Temple and Schur bounds for Cu₃Mn₂ as an edge-capped cubane

Sites 1, 2, 5 are Cu²⁺ (s = 1/2); sites 3, 4 are Mn²⁺ (s = 5/2). H = Σ J Sᵢ·Sⱼ over 8 bonds (model values, cm⁻¹):
J = 100 on 1–5, 2–5
J = 70 on 1–2
J = 30 on 1–3, 1–4, 2–3, 2–4
J = 2 on 3–4
Bound E(S), the lowest energy of total spin S, and find the ground state's spin.

Bounds are rounded outwards (lower ones down, upper ones up), and the squared elements w and the terms of Schur's sum are rounded up. Errors and differences come from the printed numbers.

With S(…) summing spins, H is H₀ = 70 S₁·S₂ + 2 S₃·S₄ + 30 S(1,2)·S(3,4,5) plus V = 70 S₁·S₅ + 70 S₂·S₅. If S(1,2), S(3,4) and S(3,4,5) have spins a, b and c, H₀ has Kambe's levels ε = 20 a(a+1) + b(b+1) − 15 c(c+1) + 15 S(S+1) − 70. Piece by piece,
  70 S₅·S(1,2) ≥ −70×(1/2)×(1 + 1) = −70
So V ≥ −70.

By Weyl, a sector's nth level is at least its nth ε − 70; ρ is this bound for n = 2. Its first Kambe state has ⟨H⟩ = η ≥ E, where each bond of V adds J × projection factors × the dot product of the groups it joins. V's squared elements w to other states follow from 6j symbols, and only nonzero ones are listed. Temple gives E ≥ η − Σw/(ρ − η) if η < ρ. The Schur complement gives E ≥ L if L < ρ and Σ w/(ε − 70 − L) ≤ η − L.

S = 9/2, 7 multiplets: (a, b, c) = (1, 5, 11/2) at ε = −165, (0, 4, 9/2) at −50, (0, 5, 9/2) at −40, (1, 4, 9/2) at −10, …
  η = −165 + 70×(1/2)×(1/11)×(−13/2) + 70×(1/2)×(1/11)×(−13/2) = −2270/11, between −206.3637 and −206.3636, and ρ = −120.
  To (1, 5, 9/2) at 0: w = (70 + 70)²×27/242 < 2186.8
  Temple: E ≥ −206.3637 − 2186.8/86.3636 ≥ −231.69.
  Schur: L = −220.86 works, as 2186.8/150.86 ≤ 14.4956 ≤ 14.4963.

S = 7/2, 8 multiplets: (a, b, c) = (1, 4, 9/2) at ε = −145, (1, 5, 9/2) at −135, (0, 3, 7/2) at −58, (0, 4, 7/2) at −50, …
  η = −145 + 70×(1/2)×(1/9)×(−11/2) + 70×(1/2)×(1/9)×(−11/2) = −1690/9, between −187.778 and −187.777, and ρ = −205.
  To (1, 4, 7/2) at −10: w = (70 + 70)²×35/324 < 2118
  Temple fails, as η ≥ ρ.
  Schur: L = −205.01 works, as 2118/125.01 ≤ 16.943 ≤ 17.232. Only L < ρ stops L from rising, although V doesn't couple the first state to the second.

S = 5/2, 8 multiplets: (a, b, c) = (1, 3, 7/2) at ε = −123, (1, 4, 7/2) at −115, (0, 2, 5/2) at −64, (0, 3, 5/2) at −58, …
  η = −123 + 70×(1/2)×(1/7)×(−9/2) + 70×(1/2)×(1/7)×(−9/2) = −168, and ρ = −185.
  To (1, 3, 5/2) at −18: w = (70 + 70)²×5/49 = 2000
  Temple fails, as η ≥ ρ.
  Schur: L = −188.01 works, as 2000/100.01 ≤ 19.999 ≤ 20.01.

Diagonalization certifies −216.1896 ≤ E(9/2) ≤ −216.1895. Errors from that upper end, relative to η − E ≈ −206.3636 + 216.1895 = 9.8259, with Schur and Ritz keeping the lowest Kambe states exactly:
  Weyl: ≥ −235 (191%)
  Temple: ≥ −231.69 (158%)
  1 to 3 states: ≥ −220.86 (48%), ≤ −206.3636 (100%)
  5 states: ≥ −216.1896 (<0.01%), ≤ −216.1895 (<0.01%)
Second-order perturbation theory, −206.3636 − 2186.8/165 ≈ −219.62, is too low by 35% of η − E.

For other spins Weyl gives E(3/2) ≥ −169 from (1, 2, 5/2), E(1/2) ≥ −143 from (1, 1, 3/2), E(11/2) ≥ −110 from (0, 5, 11/2), and no less for the rest. So S = 9/2 is lowest, by between −205.01 + 216.1895 = 11.1795 and −187.777 + 216.1896 = 28.4126 cm⁻¹.